Which operators carry a lower bound: 5 electrons in 6 orbitals of the radical B=[CH]

The radical CH₂B (SMILES B=[CH]). It lies along z. Bond lengths in Å: B–C 1.35. We keep 5 electrons in 6 atom-centred combinations of ROHF/cc-pVDZ orbitals of the doublet, and freeze the other 8. They are 1 = sp(B→C), 2 = sp(C→B), 3 = px(B), 4 = px(C), 5 = py(B), 6 = py(C).

Let a_p and b_p remove an up and a down electron from orbital p, and E_pq = a_p†a_q + b_p†b_q. Then H = Σ h_pq E_pq + ½ Σ (pq|rs) (E_pq E_rs − δ_qr E_ps) is defined by these rounded integrals, with h_pq = h_qp and (pq|rs) = (qp|rs) = (rs|pq). Any others are set to zero. That can drop small repulsion integrals. With that and the rounding, this H is only a model of the active space. Energies are in millihartree.
h11 = −1924, h22 = −2552, h33 = −1704, h44 = −2161, h55 = −1710, h66 = −2166, h12 = −633, h34 = −122, h56 = −130
(11|11) = 636, (11|22) = 525, (11|33) = 497, (11|44) = 396, (11|55) = 500, (11|66) = 397, (22|22) = 899, (22|33) = 380, (22|44) = 637, (22|55) = 382, (22|66) = 638, (33|33) = 491, (33|44) = 314, (33|55) = 442, (33|66) = 306, (44|44) = 608, (44|55) = 306, (44|66) = 546, (55|55) = 496, (55|66) = 316, (66|66) = 609
(12|12) = 13, (13|13) = 75, (14|14) = 7, (15|15) = 75, (16|16) = 7, (23|23) = 2, (24|24) = 90, (25|25) = 2, (26|26) = 90, (34|34) = 7, (35|35) = 26, (46|46) = 31, (56|56) = 7
(11|12) = 20, (11|34) = 2, (11|56) = 5, (22|12) = −4, (22|34) = −7, (22|56) = −4, (33|12) = 4, (33|34) = −6, (33|56) = −4, (44|12) = −7, (44|34) = −11, (44|56) = −9, (55|12) = 4, (55|34) = −6, (55|56) = −4, (66|12) = −7, (66|34) = −10, (66|56) = −9
(12|34) = 6, (12|56) = 6, (13|14) = 13, (13|23) = 4, (13|24) = 27, (14|23) = 3, (14|24) = 10, (15|16) = 14, (15|25) = 4, (15|26) = 28, (16|25) = 3, (16|26) = 10, (23|24) = 3, (25|26) = 4, (34|56) = 4, (35|46) = 5

E₀ is the lowest energy of this finite-basis H for 5 electrons with total spin 1/2. ⟨H⟩ is linear in the moments γ_pq = ⟨E_pq⟩ and Γ(pq|rs) = ⟨E_pq E_rs⟩ − δ_qr γ_ps, the spin-free one- and two-electron reduced density matrices (RDMs). As H is real, we can take the state to be real, with γ_pq = γ_qp and Γ(pq|rs) = Γ(rs|pq) = Γ(qp|sr). Minimizing ⟨H⟩ over all values of the moments that meet a chosen set of necessary conditions is a semidefinite program, and gives a lower bound (the variational 2-RDM method, or bootstrap).

Our operators are the excitations E_pq, the triplet excitations M_pq = √6 b_p†a_q, the singlet pairs S_pq = b_q a_p + b_p a_q, the triplet pairs T_pq = √6 a_q a_p, the hole pairs S† and T†, and c_p = √2 a_p and c†. The square roots only clear fractions. Averaging a state over all directions of its spin leaves γ and Γ unchanged, so we always do so, for trial states too. Then γ and Γ determine the averages of our operators' products. Normal ordering gives
⟨E_pq†E_rs⟩ = δ_pr γ_qs + Γ(qp|rs)
⟨S_pq†S_rs⟩ = Γ(pr|qs) + Γ(ps|qr)
⟨T_pq†T_rs⟩ = Γ(pr|qs) − Γ(ps|qr)

The N-representability conditions that we impose are:
- Sum rules, two for the number of electrons and one for the total spin: Σ γ_pp = 5, Σ_r Γ(pq|rr) = 4γ_pq and Σ Γ(pq|qp) = −4.
- Box bounds: 0 ≤ γ_pp ≤ 2, 0 ≤ Γ(pp|qq) ≤ 4, and any other γ is within ±1 and Γ within ±2.
- ⟨A†A⟩ ≥ 0 for each single operator A above.
- The square O†O has ⟨O†O⟩ ≥ 0 for every real combination O of the operators in a chosen basis, so that their moment matrix ⟨A†B⟩ is positive semidefinite. It has a block for each type of operator, and the constant 1 counts as type E. Complete blocks give the P (S, T), Q (S†, T†) and G (E, M) conditions.

This H is small enough to diagonalize, so we do that first. To make a trial state, we take the main kets of the exact lowest state, and optimize and round their amplitudes. This trial state, which we don't normalize, gives an upper bound. In its kets, pq creates the singlet pair a_p†b_q† + a_q†b_p†, pp creates a_p†b_p†, and a lone p creates a_p†.
ψ = 50|22 34 6⟩ + 45|12 34 6⟩ + 40|22 44 5⟩ + 39|12 44 6⟩ + 37|11 34 6⟩ + 37|12 44 5⟩ + 36|11 44 6⟩ + 35|22 34 5⟩ + 35|22 44 6⟩ + 34|22 33 6⟩ + 29|11 44 5⟩ + 29|12 34 5⟩ + 27|12 33 6⟩ + 18|11 34 5⟩ + 17|11 33 6⟩ + 16|22 33 5⟩ + 11|12 33 5⟩ + 6|11 33 5⟩ + 5|14 36 2⟩ − 4|16 24 3⟩ + 4|22 46 3⟩ + 3|11 46 3⟩ + 2|13 24 5⟩ + 2|13 46 2⟩ − |12 66 5⟩
Its energy is U ≈ −7526.463, and its correlation energy, counted from the determinant of its most occupied natural orbitals, is 52. The orbitals hold 0.84, 1.16, 0.80, 1.20, 0.33 and 0.67 electrons. By the gap we mean U minus the lower bound, and by a gain or loss a rise or fall of the lower bound. We also use E₀ to judge our progress and decide when to stop.

We start with all 157 operators in the basis. The bound is then −7539.89, and the gap is 13.43. Adding the T1 and T2 conditions as well, ⟨O†O + OO†⟩ ≥ 0 for every cubic O, would leave 6.83. The question is which of our operators the bound needs, if we let the gap grow to a limit of about 33. Choices are made before rounding, and ties or very near ties are broken arbitrarily. Gains, losses and computed bounds follow from the rounded gaps, so a very small gain or loss shows as zero. Moments, matrix entries, weights and other diagnostics are each rounded from unrounded values, so they can disagree in the last digits, or show as zero when small. Numbers are computed in floating point unless they are called proved. Proved bounds are rounded outwards, and the windows between them come from the printed numbers, as do percentages. By the minimizer we mean the optimal moments, taken near their analytic centre if they aren't unique.

Leaving aside the smallest blocks:
block | operators | gap without it | gap with no other block
E | 37 | 170.2 | 145.7
M | 36 | 20.21 | 450
S | 21 | 23.78 | 1655
S† | 21 | 27.21 | 1624
T | 15 | 20.33 | 3086
T† | 15 | 13.43 | 3227

The dual solution is a certificate: it writes ⟨H⟩ as the bound plus nonnegative terms, such as weighted squares. A term's slack is its value in ψ, so the slacks add up to the gap and show where the bound, or ψ, falls short. In a tight certificate, an operator's square can therefore have a large weight only if the operator nearly annihilates ψ. A certificate's split into squares isn't unique, so squares that we quote in different places can come from different splits.

These are some of the certificate's main squares:
weight | operator | slack
310 | E22 + 0.71 E66 + 0.7 E44 − 2.29 + … | 1.2
245 | E11 + 0.5 E21 − 0.41 E12 − 0.86 + … | 0.2
96 | M11 + 0.52 M22 + 0.3 M21 − 0.24 M12 + … | 1.2
96 | S12 − 0.56 S22 − 0.55 S11 − 0.08 S55 + … | 0.4
66 | S12† + 0.64 S22† + 0.5 S11† + 0.2 S66† + … | 0.9
59 | S13 − 0.71 S23 + 0.69 S24 − 0.65 S14 | 0.4
39 | T23 − 0.79 T14 − 0.51 T13 + 0.23 T24 | 0.6
31 | M21 + 0.5 M65 + 0.49 M43 − 0.42 M22 + … | 1.5
28 | S34 − 0.8 S33 − 0.64 S44 − 0.04 S55 + … | 0.4
The operator E11 − 0.9 E12 takes an electron from the antibonding combination of sp(B→C) and sp(C→B), φ1 − 0.9φ2 (where φ_p is orbital p), which holds only 0.013 electrons. So its square averages to only 0.037 in ψ, against 1.2 for E11 alone.
The operator M21 + 0.9 M11 puts an electron into the bonding combination of sp(C→B) and sp(B→C), φ2 + 0.9φ1, which already holds 1.99 electrons. So its square averages to only 0.050 in ψ, against 0.94 for M21 alone.
The operator S12 − 0.9 S22 takes an electron from the antibonding combination of sp(B→C) and sp(C→B), φ1 − 0.9φ2, which holds only 0.013 electrons. So its square averages to only 0.013 in ψ, against 1.1 for S12 alone.

We first remove the whole of blocks T†, c and c†, which leaves a gap of 13.43. We then try removing each operator in turn, and drop E55, M13, M14, M15, M16, M23, M24, M25, M26, M31, M32, M35, M36, M41, M42, M45, M46, M51, M52, M53, M54, M61, M62, M63, M64, S13†, S14†, S15†, S16†, S23†, S24†, S25†, S26†, S35†, S36†, S45† and S46†, which add little. That leaves a gap of 13.44. From here we remove one operator at a time. Removing an operator is like adding an infinite ε to its diagonal entry in the moment matrix. As ε grows, the bound falls at the rate Z, the operator's diagonal entry in the certificate's Gram matrix. But Z shrinks as other operators take over, at first over the range r = −Z/(dZ/dε). So Zr is a rough guide to the loss. It is usually too low, and far too low if the others can't take over fully. One extra solve gives Z and r for every operator, from the interior-point solver's Hessian on the central path at a barrier weight of gap/200. The first time, we try every removal by solving again. After that we try the four with the least Zr, five at random, and those that lost least when last tried. We take the one that loses least, and the tables show it with a random sample of the others that we tried.

With 93 operators left, the gap is 13.44. We try 93 removals, and show 8.
operator | Z | r | Zr | loss
E35 | 1.9 | 0.059 | 0.11 | 0.15
M33 | 2.7 | 0.13 | 0.35 | 0.68
M34 | 1.8 | 0.19 | 0.34 | 0.53
S13 | 57 | 0.035 | 2.0 | 2.65
S23 | 29 | 0.049 | 1.4 | 2.34
S35 | 36 | 0.12 | 4.3 | 4.67
T45 | 30 | 0.17 | 5.1 | 4.60
T56 | 34 | 0.013 | 0.44 | 0.91
We remove E35, which moves an electron from py(B) to px(B).
The new minimizer has γ56 = 0.68 (0.45 in ψ; coefficient −260 in ⟨H⟩, counting every term with this moment). For A = E45, B = E46, C = E36 and D = E35,
⟨A†A⟩ = γ55 + Γ(45|54) = 0.3255
⟨A†B⟩ = γ56 + Γ(45|64) = 0.3727, ⟨B†B⟩ = γ66 + Γ(46|64) = 0.4738
⟨A†C⟩ = Γ(36|54) = −0.1327, ⟨B†C⟩ = Γ(36|64) = −0.3136, ⟨C†C⟩ = γ66 + Γ(36|63) = 0.693
⟨A†D⟩ = Γ(35|54) = −0.1311, ⟨B†D⟩ = Γ(35|64) = −0.2468, ⟨C†D⟩ = γ56 + Γ(35|63) = 0.5464, ⟨D†D⟩ = γ55 + Γ(35|53) = 0.485
So O = A − 0.9B − 0.6C + 0.45D has ⟨O†O⟩ = −0.0065, against 0.0031 in ψ.

With 92 operators left, the gap is 13.59. We try 9 removals, and show 7.
operator | Z | r | Zr | loss
E26 | 57 | 0.052 | 3.0 | 3.35
E33 | 4.7 | 0.025 | 0.12 | 0.12
E45 | 6.2 | 0.037 | 0.23 | 0.15
E54 | 2.5 | 0.088 | 0.22 | 0.28
M21 | 38 | 0.031 | 1.2 | 1.40
S35 | 38 | 0.13 | 4.9 | 4.54
S56 | 30 | 0.12 | 3.6 | 5.12
We remove E33, which counts the electrons in px(B).

With 91 operators left, the gap is 13.71. We try 9 removals, and show 8.
operator | Z | r | Zr | loss
E36 | 0.57 | 0.33 | 0.19 | 0.15
E45 | 6.6 | 0.037 | 0.24 | 0.18
E53 | 2.0 | 0.056 | 0.11 | 0.10
E54 | 2.4 | 0.087 | 0.21 | 0.22
S56 | 31 | 0.12 | 3.7 | 5.40
S12† | 66 | 0.086 | 5.7 | 17.4
T24 | 7.8 | 0.047 | 0.37 | 0.32
T36 | 30 | 0.28 | 8.4 | 5.46
We remove E53, which moves an electron from px(B) to py(B).
The new minimizer has γ44 = 0.94 (1.20 in ψ) and γ33 = 0.57 (0.80 in ψ). For A = E63, B = E64, C = E54 and D = E53,
⟨A†A⟩ = γ33 + Γ(36|63) = 0.331
⟨A†B⟩ = γ34 + Γ(36|64) = 0.3666, ⟨B†B⟩ = γ44 + Γ(46|64) = 0.456
⟨A†C⟩ = Γ(36|54) = −0.1207, ⟨B†C⟩ = Γ(45|64) = −0.3095, ⟨C†C⟩ = γ44 + Γ(45|54) = 0.701
⟨A†D⟩ = Γ(35|63) = −0.118, ⟨B†D⟩ = Γ(35|64) = −0.236, ⟨C†D⟩ = γ34 + Γ(35|54) = 0.559, ⟨D†D⟩ = γ33 + Γ(35|53) = 0.495
So O = A − B − 0.7C + 0.5D has ⟨O†O⟩ = −0.017, against 0.13 in ψ.

With 90 operators left, the gap is 13.81. We try 9 removals, and show 5.
operator | Z | r | Zr | loss
1 | 1767 | 0.015 | 27 | 56.3
E36 | 0.55 | 0.32 | 0.18 | 0.14
E45 | 6.5 | 0.036 | 0.23 | 0.19
E54 | 0.56 | 0.32 | 0.18 | 0.16
M12 | 20 | 0.023 | 0.46 | 0.50
We remove E36, which moves an electron from py(C) to px(B).
The new minimizer has γ56 = 0.669 (0.45 in ψ; coefficient −260 in ⟨H⟩), γ55 = 0.555, γ66 = 0.931, Γ(36|54) = −0.110, Γ(36|63) = −0.25, Γ(36|64) = −0.318, Γ(45|54) = −0.224, Γ(45|64) = −0.299 and Γ(46|64) = −0.486. For O = E45 − E46 − 0.3 E36,
⟨O†O⟩ = [γ55 + Γ(45|54)] + [γ66 + Γ(46|64)] + 0.09[γ66 + Γ(36|63)] − 2[γ56 + Γ(45|64)] − 0.6Γ(36|54) + 0.6Γ(36|64) = 0.331 + 0.445 + 0.061 − 0.740 + 0.066 − 0.191 = −0.028, against 0.0009 in ψ.

Next we remove these, with the gap after each: E46 → 13.99; E45 → 14.03; E54 → 14.18; E63 → 14.18; E64 → 14.18; T24 → 14.40; T26 → 14.44.

With 82 operators left, the gap is 14.44. We try 10 removals, and show 7.
operator | Z | r | Zr | loss
E13 | 41 | 0.038 | 1.6 | 1.93
E31 | 12 | 0.024 | 0.29 | 0.53
E32 | 6.9 | 0.037 | 0.26 | 0.49
E52 | 6.8 | 0.036 | 0.24 | 0.48
M55 | 2.1 | 0.16 | 0.34 | 0.51
S33† | 0.69 | 2.4 | 1.7 | 3.57
S55† | 0.71 | 2.5 | 1.8 | 3.68
We remove E52, which moves an electron from sp(C→B) to py(B). That makes S12 matter more: its loss rises from 4.92 to 8.15.
The new minimizer has Γ(15|61) = −0.30 (−0.18 in ψ; coefficient 28 in ⟨H⟩) and Γ(26|62) = −0.59 (−0.39 in ψ; coefficient 90 in ⟨H⟩). For A = E61, B = E51, C = E62 and D = E52,
⟨A†A⟩ = γ11 + Γ(16|61) = 0.496
⟨A†B⟩ = Γ(15|61) = −0.2975, ⟨B†B⟩ = γ11 + Γ(15|51) = 0.569
⟨A†C⟩ = γ12 + Γ(16|62) = 0.5209, ⟨B†C⟩ = Γ(15|62) = −0.3185, ⟨C†C⟩ = γ22 + Γ(26|62) = 0.559
⟨A†D⟩ = Γ(16|52) = −0.336, ⟨B†D⟩ = γ12 + Γ(15|52) = 0.692, ⟨C†D⟩ = Γ(25|62) = −0.394, ⟨D†D⟩ = γ22 + Γ(25|52) = 0.866
So O = A + 0.9B − 0.9C − 0.7D has ⟨O†O⟩ = −0.021, against 0.036 in ψ.

Next we remove these, with the gap after each: E51 → 14.98; E32 → 15.19; E31 → 15.25; E62 → 15.33; E61 → 15.35; E41 → 15.40; E42 → 15.41; E25 → 15.48; E23 → 15.53; M56 → 16.34.

With 71 operators left, the gap is 16.34. We try 12 removals, and show 7.
operator | Z | r | Zr | loss
E65 | 27 | 0.12 | 3.2 | 11.26
M34 | 2.6 | 0.26 | 0.68 | 0.97
S45 | 18 | 0.26 | 4.7 | 5.47
T15 | 19 | 0.067 | 1.3 | 1.41
T16 | 3.8 | 0.16 | 0.61 | 0.60
T34 | 28 | 0.0066 | 0.18 | 115.4
T56 | 32 | 0.0059 | 0.19 | 119.4
We remove T16, which takes a triplet pair from sp(B→C) and py(C).
The new minimizer has Γ(12|65) = 0.734 (0.48 in ψ; coefficient 12 in ⟨H⟩), Γ(11|66) = 0.806, Γ(15|62) = −0.307, Γ(16|61) = −0.328, Γ(22|55) = 0.661 and Γ(25|52) = −0.261. For O = T25 − 0.9 T16,
⟨O†O⟩ = [Γ(22|55) − Γ(25|52)] + 0.81[Γ(11|66) − Γ(16|61)] − 1.8[Γ(12|65) − Γ(15|62)] = 0.922 + 0.919 − 1.874 = −0.033, against 0.021 in ψ.

Next we remove T13, which leaves a gap of 17.26.

With 69 operators left, the gap is 17.26. We try 12 removals, and show 7.
operator | Z | r | Zr | loss
E24 | 61 | 0.31 | 19 | 7.46
M55 | 1.0 | 1.9 | 1.9 | 5.49
T12 | 91 | 0.0023 | 0.21 | 195.1
T14 | 4.1 | 0.10 | 0.41 | 0.10
T23 | 4.8 | 0.089 | 0.43 | 0.10
T34 | 28 | 0.0069 | 0.19 | 115.2
T56 | 31 | 0.0062 | 0.19 | 119.3
We remove T14, which takes a triplet pair from sp(B→C) and px(C).
The new minimizer has Γ(22|33) = 0.680 (0.97 in ψ), Γ(11|44) = 0.825 (1.06 in ψ), Γ(23|32) = −0.274 (−0.44 in ψ; coefficient 2 in ⟨H⟩), Γ(12|43) = 0.757, Γ(13|42) = −0.324 and Γ(14|41) = −0.328. For O = T23 − 0.9 T14,
⟨O†O⟩ = [Γ(22|33) − Γ(23|32)] + 0.81[Γ(11|44) − Γ(14|41)] − 1.8[Γ(12|43) − Γ(13|42)] = 0.954 + 0.934 − 1.946 = −0.058, against 0.081 in ψ.

Next we remove T23, which leaves a gap of 17.36.

With 67 operators left, the gap is 17.36. We try 13 removals, and show 6.
operator | Z | r | Zr | loss
E14 | 4.3 | 0.13 | 0.56 | 0.94
E15 | 33 | 0.14 | 4.6 | 4.60
M66 | 5.8 | 0.54 | 3.1 | 12.56
S12† | 79 | 0.26 | 21 | 94.8
T12 | 92 | 0.0023 | 0.21 | 195.1
T15 | 5.0 | 0.16 | 0.80 | 0.49
We remove T15, which takes a triplet pair from sp(B→C) and py(B).
The new minimizer has Γ(12|55) = 0.61 (0.32 in ψ; coefficient 8 in ⟨H⟩), Γ(15|52) = −0.36 (−0.16 in ψ; coefficient 8 in ⟨H⟩), Γ(11|55) = 0.40, Γ(15|51) = −0.24, Γ(22|55) = 0.67 and Γ(25|52) = −0.28. For O = T15 − 0.9 T25,
⟨O†O⟩ = [Γ(11|55) − Γ(15|51)] + 0.81[Γ(22|55) − Γ(25|52)] − 1.8[Γ(12|55) − Γ(15|52)] = 0.64 + 0.77 − 1.75 = −0.34, against 0.016 in ψ.

Next we remove these, with the gap after each: T25 → 17.85; M34 → 18.34.

With 64 operators left, the gap is 18.34. We try 15 removals, and show 7.
operator | Z | r | Zr | loss
E14 | 5.5 | 0.19 | 1.0 | 2.70
M21 | 83 | 0.11 | 9.1 | 10.46
S13 | 19 | 0.11 | 2.1 | 4.20
S25 | 10 | 0.14 | 1.4 | 3.01
S33† | 0.77 | 3.8 | 2.9 | 8.93
T12 | 88 | 0.0025 | 0.22 | 195.3
T56 | 32 | 0.0065 | 0.21 | 119.6
We remove E14, which moves an electron from px(C) to sp(B→C).
The new minimizer has γ44 = 0.97 (1.20 in ψ), Γ(14|41) = −0.37, Γ(14|42) = −0.52 and Γ(24|42) = −0.64. For O = E24 + 0.8 E14,
⟨O†O⟩ = [γ44 + Γ(24|42)] + 0.64[γ44 + Γ(14|41)] + 1.6Γ(14|42) = 0.330 + 0.384 − 0.832 = −0.118, against 0.014 in ψ.

With 63 operators left, the gap is 21.04. We try 14 removals, and show 8.
operator | Z | r | Zr | loss
E16 | 3.2 | 0.078 | 0.25 | 0.69
E26 | 53 | 0.35 | 19 | 10.2
E56 | 9.5 | 0.63 | 6.0 | 11.5
S14 | 22 | 0.10 | 2.2 | 2.27
S16 | 29 | 0.10 | 2.9 | 2.67
S24 | 45 | 0.12 | 5.4 | 4.19
S25 | 17 | 0.24 | 4.1 | 6.36
S12† | 81 | 0.28 | 23 | 100.7
We remove E16, which moves an electron from py(C) to sp(B→C).
The new minimizer has Γ(16|62) = −0.484 (−0.33 in ψ; coefficient 20 in ⟨H⟩), Γ(26|62) = −0.61 (−0.39 in ψ; coefficient 90 in ⟨H⟩), γ66 = 0.931 and Γ(16|61) = −0.36. For O = E26 + 0.8 E16,
⟨O†O⟩ = [γ66 + Γ(26|62)] + 0.64[γ66 + Γ(16|61)] + 1.6Γ(16|62) = 0.321 + 0.365 − 0.774 = −0.088, against 0.0078 in ψ.

Next we remove these, with the gap after each: S16 → 23.96; S14 → 25.48; S13 → 27.78; S15 → 27.78; S25 → 29.12; S26 → 29.12.

With 56 operators left, the gap is 29.12. We try 14 removals, and show 6.
operator | Z | r | Zr | loss
S23 | 4.0 | 0.19 | 0.76 | 0.28
S24 | 5.1 | 0.14 | 0.71 | 0.28
S34† | 2.0 | 1.5 | 3.0 | 20.4
T12 | 82 | 0.0043 | 0.35 | 194.3
T34 | 34 | 0.0093 | 0.32 | 115.6
T56 | 32 | 0.010 | 0.32 | 119.5
We remove S23, which takes a singlet pair from sp(C→B) and px(B).
The new minimizer has Γ(23|42) = −0.30 (−0.53 in ψ; coefficient 6 in ⟨H⟩), Γ(22|44) = 1.12 (1.35 in ψ), Γ(22|33) = 0.75 (0.97 in ψ), Γ(22|34) = 0.88, Γ(23|32) = −0.26 and Γ(24|42) = −0.70. For O = S24 − 0.9 S23,
⟨O†O⟩ = [Γ(22|44) + Γ(24|42)] + 0.81[Γ(22|33) + Γ(23|32)] − 1.8[Γ(22|34) + Γ(23|42)] = 0.42 + 0.40 − 1.04 = −0.22, against 0.085 in ψ.

Next we remove S24, which leaves a gap of 29.40.

Every removal that we try now would take the gap past our limit, so we stop. A check of all the removals shows that the cheapest, of S45, would raise it to 36.6. We end with these 54 operators, for which the bound is −7555.86 and the gap is 29.40:
Block E: 1, E11, E12, E13, E15, E21, E22, E24, E26, E34, E43, E44, E56, E65, E66
Block M: M11, M12, M21, M22, M33, M43, M44, M55, M65, M66
Block S: all but S13, S14, S15, S16, S23, S24, S25 and S26
Block S†: S11†, S12†, S22†, S33†, S34†, S44†, S55†, S56†, S66†
Block T: T12, T34, T35, T36, T45, T46, T56

Losses don't add. Two operators that can stand in for each other lose more together than the sum, and two that need each other lose less. We try a random 40 of the 690 pairs that share an orbital or a block. These are the three that lose most relative to the sum, the two that lose least, and three more at random:
A | B | without A | without B | without both
E11 | E22 | 24.2 | 214.1 | 407
E22 | E66 | 214.1 | 353 | 462
E34 | E43 | 14.4 | 15.2 | 64.3
E43 | S34 | 15.2 | 25.4 | 124.0
E56 | S55† | 13.8 | 10.1 | 21.1
S11 | S55 | 26.0 | 62.0 | 67.7
S46 | T46 | 12.6 | 8.9 | 12.6
S11† | S22† | 8.1 | 29.8 | 125.7

The sum-of-squares certificate for the conditions that we chose, rounded to rational numbers and verified in exact arithmetic, proves E₀ ≥ −7555.87. These are some of its main squares:
weight | operator | slack
471 | E22 − 0.49 E21 + 0.38 E66 − 1.67 + … | 2.0
135 | E44 + 0.97 E66 − 0.31 E43 − 2.02 + … | 1.6
117 | M22 + 0.51 M12 − 0.4 M21 + 0.13 M11 + … | 6.2
113 | E11 − 0.53 E12 + 0.38 E21 − 0.37 + … | 1.2
80 | M11 − 0.6 M12 + 0.39 M21 − 0.1 M55 + … | 2.5
75 | S12† + 0.79 S22† + 0.4 S11† + 0.18 S66† + … | 1.3
The operator E22 − 1.2 E21 takes an electron from the antibonding combination of sp(C→B) and sp(B→C), φ2 − 1.2φ1, which holds only 0.012 electrons. So its square averages to only 0.042 in ψ, against 1.8 for E22 alone.

With the trial state, we have proved −7555.87 ≤ E₀ ≤ −7526.46, a window of 29.41, or 57% of ψ's correlation energy. Our earlier diagonalization gave E₀ ≈ −7528.37, so the lower bound is off by 27.50 and the upper by 1.91.